Frustrating spins 3/2 and 5/2 on a centred tetrahedron

Sites 1, 2, 3, 5 have spin s = 5/2; site 4 has spin s = 3/2. H = Σ J Sᵢ·Sⱼ over 10 bonds:
J = 4 on 1–4, 2–4, 3–4
J = 1 on 4–5
J = x on 1–2, 1–3, 1–5, 2–3, 2–5, 3–5
As x rises from 0, bound the first point x* at which the ground state's total spin changes.

Bounds are rounded outwards (lower ones down, upper ones up), and the intercepts and slopes of the states' lines are rounded up. Percentages come from the printed bounds.

Write H = A + xB. For x ≤ 0, Lieb–Mattis applies to the sublattices {1,2,3,5} and {4}, of spins 4×5/2 = 10 and 3/2, so S = 17/2. Let E be the lowest energy with S = 17/2, and F that of the other 11 sectors. Certified diagonalization (<0.1 s) gives, at x = 0:
S | multiplets | energy ≥ | slope ⟨B⟩ ≤
9/2 | 84 | −48.327 | 3.167
11/2 | 70 | −49.599 | 10.007
13/2 | 52 | −51.045 | 17.986
15/2 | 34 | −52.647 | 27.077
17/2 | 20 | −54.388 | 37.255
19/2 | 10 | −23.807 | 37.186
21/2 | 4 | 10.556 | 37.276
23/2 | 1 | 48.749 | 37.501
The 4 sectors left out have energy ≥ −47.251.

Split B into solvable pieces, with S(…) summing spins:
  0.5 S(1,2,3,5)² ≥ 0
Subtract the squares' s(s+1) terms, 2×8.75 = 17.5. So B ≥ −17.5. By Weyl, F ≥ −52.647 − 17.5x while E's state at x = 0 gives E ≤ −54.387 + 37.255x, so x* ≥ 1.74/54.755 ≥ 0.0317.

E and F are concave, so they lie above their chords and below their states' lines ⟨A⟩ + x⟨B⟩. The spin holds while one of E's lines is under F's chords, and has changed once one of F's lines is under E's chords. A coarse scan first finds the spin changed at x = 0.5, so start there.
x = 0.5: E ≥ −35.784 with line −54.359 + 37.151x, and F ≥ −48.501 (S = 7/2) with line −47.249 − 2.499x.
  −54.387 + 37.255x minus F's chord is −1.74 at 0 and 12.7415 at 0.5, so x* ≥ 0.5×1.74/14.4815 ≥ 0.060.
  S = 15/2's line from x = 0, −52.646 + 27.077x, minus E's chord is 1.742 at 0 and −3.3235 at 0.5, so x* ≤ 0.5×1.742/5.0655 ≤ 0.172.
x = 0.1: E ≥ −50.663 with line −54.386 + 37.238x, and F ≥ −49.941 (S = 15/2) with line −52.645 + 27.05x.
  [0, 0.1] is safe: at worst, at 0.1, −50.662 < −49.941.
  −54.386 + 37.238x minus F's chord is −0.7212 at 0.1 and 12.734 at 0.5, so x* ≥ 0.1 + 0.4×0.7212/13.4552 ≥ 0.121.
x = 0.2: E ≥ −46.94 with line −54.383 + 37.22x, and F ≥ −47.751 (S = 7/2) with line −47.249 − 2.499x.
  −54.386 + 37.238x minus F's chord is −0.7212 at 0.1 and 0.8126 at 0.2, so x* ≥ 0.1 + 0.1×0.7212/1.5338 ≥ 0.147.
x = 0.16: E ≥ −48.4287 with line −54.3849 + 37.227x, and F ≥ −48.3179 (S = 15/2) with line −52.6431 + 27.0329x.
  [0.1, 0.16] is safe: at worst, at 0.16, −48.428 < −48.318.
  −54.3849 + 37.227x minus F's chord is −0.11068 at 0.16 and 0.8115 at 0.2, so x* ≥ 0.16 + 0.04×0.11068/0.92218 ≥ 0.1648.
  −52.6431 + 27.0329x minus E's chord is 0.110864 at 0.16 and −0.29652 at 0.2, so x* ≤ 0.16 + 0.04×0.110864/0.407384 ≤ 0.1709.
x = 0.175: E ≥ −47.8703 with line −54.3845 + 37.2242x, and F ≥ −47.9124 (S = 15/2) with line −52.6423 + 27.0285x.
  −54.3845 + 37.2242x minus F's chord is −0.110728 at 0.16 and 0.042135 at 0.175, so x* ≥ 0.16 + 0.015×0.110728/0.152863 ≥ 0.1708.

So 0.1708 ≤ x* ≤ 0.1709. The width is 0.059% of the lower end, and Weyl's bound reached 19% of that end. To first order in x, S = 15/2 would cross at (−52.647 + 54.388)/(37.255 − 27.077) ≈ 0.171. Classical spins start to cant near 0.185. Further diagonalization finds a ground state with S = 15/2 at x = 0.172; S = 7/2 at x = 0.5 and 1; S = 3/2 or 5/2 (tied to rounding) at x = 1.5; S = 1/2 or 3/2 (tied to rounding) at x = 2; S = 1/2 at x = 3, 5 and 10.